Is there a gap in a qubit chain with the move 1101 ↔ 1110?

Each site of an infinite chain has the states |0⟩, |1⟩, and H = Σhᵢ, where hᵢ acts on 4 consecutive sites as P₁ + (1/2)P₂, with orthogonal projectors on
P₁: |1101⟩ − 2|1110⟩
P₂: the span of |0010⟩, |1010⟩
Bound Δ, the infimum of the positive spectrum over all finite defects and domain walls between zero-energy states.

All bounds are rounded outwards (lower ones down, upper ones up). The percentage width comes from the printed bounds.

The moves conserve the count N(1). Up to period 3, the repeating patterns on which no term acts are 0 and 1.

Upper bounds. H maps a finite defect in such patterns only to other shapes and positions of it, and any positive level among these is at least Δ (z is the Bloch phase per step, tried at ±1). A search of hundreds of defects for low levels gave these examples:
- …000 111 000… and …000 1101 000… form a closed class, which stays in place. On it 10H = [[8,−4], [−4,7]]. Here the lowest level is (15 − √65)/20 ≤ 0.3469.
- …111 0 111… only hops, in steps of 1. On it 5H = 5 − 2z − 2z⁻¹. At z = 1 this is 1/5.
- …000 1111 000…, …000 11101 000… and …000 11011 000… form a closed class, which stays in place. On it 10H = [[8,−4,0], [−4,15,−4], [0,−4,2]]. Here the lowest level is at most 0.06813, a root of 50x³ − 125x² + 67x − 4.
- …000 110110 111… reaches more than 1000 shapes. Keeping 3, 10, 40, 200, 1000 of them, always adding the narrowest neighbour (widths up to 6, 8, 12, 23, 48), and minimizing ⟨H²⟩/⟨H⟩, which ignores zero modes, gives Δ ≤ 0.613, 0.139, 0.05189, 0.0511476, 0.0511476.

On 5 sites, h₁+h₂ splits the strings on which it acts into connected classes:
00010 (and 6 more with this spectrum): 1/2
01101 01110: [[1,−2], [−2,4]]/5, eigenvalues 0, 1
11010 11100: [[7,−4], [−4,8]]/10, characteristic polynomial 10x² − 15x + 4, eigenvalues (15 − √65)/20, (15 + √65)/20
11011 11101 11110: [[1,−2,0], [−2,5,−2], [0,−2,4]]/5, eigenvalues 0, 3/5, 7/5

On 7 sites, h₁+h₂+h₃+h₄ has these lowest classes:
0000010 (and 31 more with this spectrum): 1/2
0011010 0011100 (and 6 more with this spectrum): [[7,−4], [−4,8]]/10, characteristic polynomial 10x² − 15x + 4, eigenvalues (15 − √65)/20, (15 + √65)/20
0110110 0111010 0111100 (and 1 more with this spectrum): [[2,−4,0], [−4,15,−4], [0,−4,8]]/10, characteristic polynomial 50x³ − 125x² + 67x − 4, eigenvalues 0.0681, 0.664, 1.77
0110111 0111011 0111101 0111110: [[1,−2,0,0], [−2,5,−2,0], [0,−2,5,−2], [0,0,−2,4]]/5, characteristic polynomial x(x − 1)(25x² − 50x + 17), eigenvalues 0, (5 − 2√2)/5, 1, (5 + 2√2)/5
1101101 1101110 1110101 1110110 1111001 1111010 1111100: [[4,−4,−4,0,0,0,0], [−4,10,0,−4,0,0,0], [−4,0,15,0,−4,0,0], [0,−4,0,10,0,−4,0], [0,0,−4,0,8,0,0], [0,0,0,−4,0,15,−4], [0,0,0,0,0,−4,8]]/10, eigenvalues 0.0558, 0.492, 0.644, 0.781, …
1101111 1110111 1111011 1111101 1111110: [[1,−2,0,0,0], [−2,5,−2,0,0], [0,−2,5,−2,0], [0,0,−2,5,−2], [0,0,0,−2,4]]/5, characteristic polynomial x(25x² − 40x + 11)(25x² − 60x + 31), eigenvalues 0, (4 − √5)/5, (6 − √5)/5, (4 + √5)/5, (6 + √5)/5

Lower bounds. Let εₘ be the least nonzero level of m consecutive terms with open ends. Terms more than 3 apart commute, so their products are ≥ 0, and ‖h‖ ≤ 1. Squaring the block and adding its translates, as Knabe did, then gives Δ ≥ (mεₘ − 3²)/(m − 3), which no length below makes positive. More flexibly, a semidefinite program makes Σᵢⱼhᵢhⱼ/(m − |i − j|) − γΣhᵢ/m + Y⊗1 − 1⊗Y ≥ 0 on the block, where Y acts on the excited states of m − 1 terms, within each class of strings that they connect. Over all translates Y cancels and only distant products are missing, so H² ≥ γH and Δ ≥ γ.
m | largest matrix | εₘ ≥ | in the class of | unknowns in Y | γ | seconds
4 | 7 | 0.0558 | 1101101 | 44 | fails (≈ −0.11) | 0.07
5 | 12 | 0.0525 | 11011011 | 130 | fails (≈ −0.095) | 0.1
6 | 18 | 0.0515 | 110110111 | 362 | 0.0511475 | 2
7 | 30 | 0.0512 | 1101101111 | – | not run | 0.1
8 | 55 | 0.0511 | 11011011111 | – | not run | 0.2
9 | 88 | 0.0511 | 110110111111 | – | not run | 0.4

What mattered at m = 6. Each version of that inequality is limited by a worst block state (uncertified), whose products at distance 0, 1, … add up to about the best γ, in units of its energy. With Y = 0 it has 35, 3, 46, 13, 3, <1% of its energy on successive terms, whereas Y forces equal shares.
version | % of its energy in the leading parts of h | products by distance | γ
Y = 0 | P₂: 52, P₁: 48 | 0.740, −0.028, −0.835, −0.174, 0.0001, ≈0 | none
no products beyond distance 3 | P₂: 63, P₁: 37 | 0.6832, −0.0059, −0.5345, −0.0997 | 0.0431
full | P₂: 66, P₁: 34 | 0.6724, −0.0169, −0.5703, −0.0340, ≈0, ≈0 | 0.0511475

So 0.0511475 ≤ Δ ≤ 0.0511476, a width of under 0.001% of the upper bound.